¹⁰⁵Zr in the d5/2–s1/2–d3/2–g7/2 shell model with a contact force, spin 1/2

¹⁰⁵Zr is modelled as 15 neutrons outside an inert ⁹⁰Zr core, in the finite basis of the orbits 1d5/2, 2s1/2, 1d3/2 and 0g7/2 at ε = 0, 1.2, 2 and 2.2 MeV. They interact only through the contact force −C b³ δ(r₁ − r₂), for oscillator orbitals of length b, with C = 50 MeV. Bound E, the lowest of the 107 levels with spin I = 1/2.

Bounds are rounded outwards (lower ones down, upper ones up). Gaps come from the printed numbers, and each set of other percentages is rounded to sum to 100%, counting any unlisted rest.

Some diagonal elements of the interaction V, in MeV:
s1/2–s1/2, J = 0: −1.60
s1/2–d3/2, J = 1, 2: 0, −0.30
s1/2–g7/2, J = 3, 4: 0, −0.20
d3/2–d3/2, J = 0, 2: −1.17, −0.23
d3/2–g7/2, J = 2…5: −0.54, 0, −0.17, 0
g7/2–g7/2, J = 0, 2, 4, 6: −1.91, −0.46, −0.22, −0.11
Between J = 0 pairs in d5/2, s1/2, d3/2, g7/2, V ≈ [−1.75, −0.65, −1.43, −0.91; −0.65, −1.60, −0.53, −0.46; −1.43, −0.53, −1.17, −0.74; −0.91, −0.46, −0.74, −1.91].

Average over all determinants of (d5/2)⁶ (s1/2)² (d3/2)⁴ (g7/2)³. Pair counts times means of the unrounded V are 15·(−0.3497) for d5/2–d5/2, 12·(−0.1875) for d5/2–s1/2, 24·(−0.2914) for d5/2–d3/2, 18·(−0.1309) for d5/2–g7/2, 1·(−1.5999) for s1/2–s1/2, 8·(−0.1875) for s1/2–d3/2, 6·(−0.1150) for s1/2–g7/2, 6·(−0.3885) for d3/2–d3/2, 12·(−0.1309) for d3/2–g7/2 and 3·(−0.2734) for g7/2–g7/2. With Σε = 17, this centroid, taken without regard to spin, is −8.36.

H is the sum over 105 pairs of V + (ε₁ + ε₂)/14, whose lowest eigenvalues are at least −3.890 (J = 0), −1.387 (J = 2), −1.068 (J = 0), −0.881 (J = 0) and −0.797 (J = 4). So E ≥ 105·(−3.890) ≥ −408.45. By Sasaki's bound one pair state holds at most (15 − 1)/2 = 7 pairs, so filling the multiplets gives E ≥ 7·(−3.890) + 35·(−1.387) + 7·(−1.068) + 7·(−0.881) + 49·(−0.797) ≥ −128.48.

Minimizing ⟨H⟩ over two-body density matrices that obey necessary conditions gives a lower bound. Coupled to good angular momentum, the matrix has 94 entries, with ⟨I²⟩ = 3/4. D, Q and G require ⟨O†O⟩ ≥ 0 for O = aa, a†a† and a†a, and T1 and T2 require ⟨O†O + OO†⟩ ≥ 0 for a†a†a† and a†a†a, in blocks labelled by the rank of O. Where a row's optimum clearly violates a block not yet imposed, one is named.
conditions | blocks, largest size | E ≥ | gap | violated eigenvalue | time
D | 7, 8 | −260.29 | 6195% | G(1): −25 | 40 ms
DQ | 14, 8 | −26.87 | 446% | G(1): −1.3 | 50 ms
DG | 15, 13 | −11.92 | 78% | Q(0): −0.47 | 90 ms
DQG | 22, 13 | −11.60 | 70% | T2(5/2): −0.013 | 90 ms
+T1 | 31, 28 | −11.60 | 70% | T2(5/2): −0.013 | 0.2 s
+T2 | 41, 89 | −11.52 | 68% | – | 2 s
From above, diagonalization (1,651 states, 0.8 s) gives −8.77. So −11.52 ≤ E ≤ −8.77 MeV, with the lower bound from the +T2 row, whose own certificate isn't printed. Gaps to that upper bound are shares of 4.06 MeV, the depth of V's lowest eigenvalue.

In the trial state, the DQG certificate's squares make up its gap of 2.83 MeV (G 95%, Q 5%). Of its 8 G blocks, these matter most. Listed, from unrounded values, are the lowest eigenvalue at the DQ optimum, the MeV lost if the block is dropped, its squares' value in the trial state, and the main transitions in its leading square.
block | eigenvalue | loss | value | transitions
(1) | −1.31 | 2.1 | 1.04 | 42% d5/2→d5/2, 22% d3/2→d5/2, 12% s1/2→s1/2
(5) | −0.35 | 0.61 | 0.01 | 94% g7/2→g7/2, 5% g7/2→d3/2
(3) | −0.93 | 0.41 | 0.57 | 42% d5/2→d5/2, 19% s1/2→d5/2, 17% d3/2→d3/2
(2) | −1.10 | 0.024 | 0.89 | 39% d3/2→d5/2, 18% s1/2→d5/2, 14% d3/2→s1/2
(4) | −0.55 | 0.012 | 0.16 | 44% d3/2→d5/2, 21% g7/2→d5/2, 13% g7/2→s1/2

The orbits' occupations (uncertified), and the number of pairs in the fullest J = 0 state:
optimum | d5/2 | s1/2 | d3/2 | g7/2 | pairs
DQ | 4.79 | 1.12 | 2.77 | 6.32 | 7.36
DQG | 5.79 | 1.88 | 3.51 | 3.82 | 2.04
+T1 | 5.79 | 1.88 | 3.51 | 3.82 | 2.04
+T2 | 5.80 | 1.88 | 3.50 | 3.82 | 2.03
diagonalization | 5.85 | 1.01 | 3.62 | 4.52 | 1.89

The lowest level of each of these spins, with the same H, has these two lower bounds and upper bound:
I | DQG | +T2 | E ≤
1/2 | −11.60 | −11.52 | −8.77
3/2 | −11.53 | −11.39 | −9.55
5/2 | −11.40 | −11.17 | −9.00
7/2 | −11.21 | −10.84 | −10.24
9/2 | −10.97 | −10.41 | −8.54
11/2 | −10.66 | −9.87 | −8.61
13/2 | −10.28 | −9.21 | −7.37
These figures can't order I = 1/2, 3/2, 5/2 or 9/2 against I = 7/2. Above the I = 7/2 level, I = 11/2 lies at 0.37 to 2.23 and I = 13/2 lies at 1.03 to 3.47 MeV.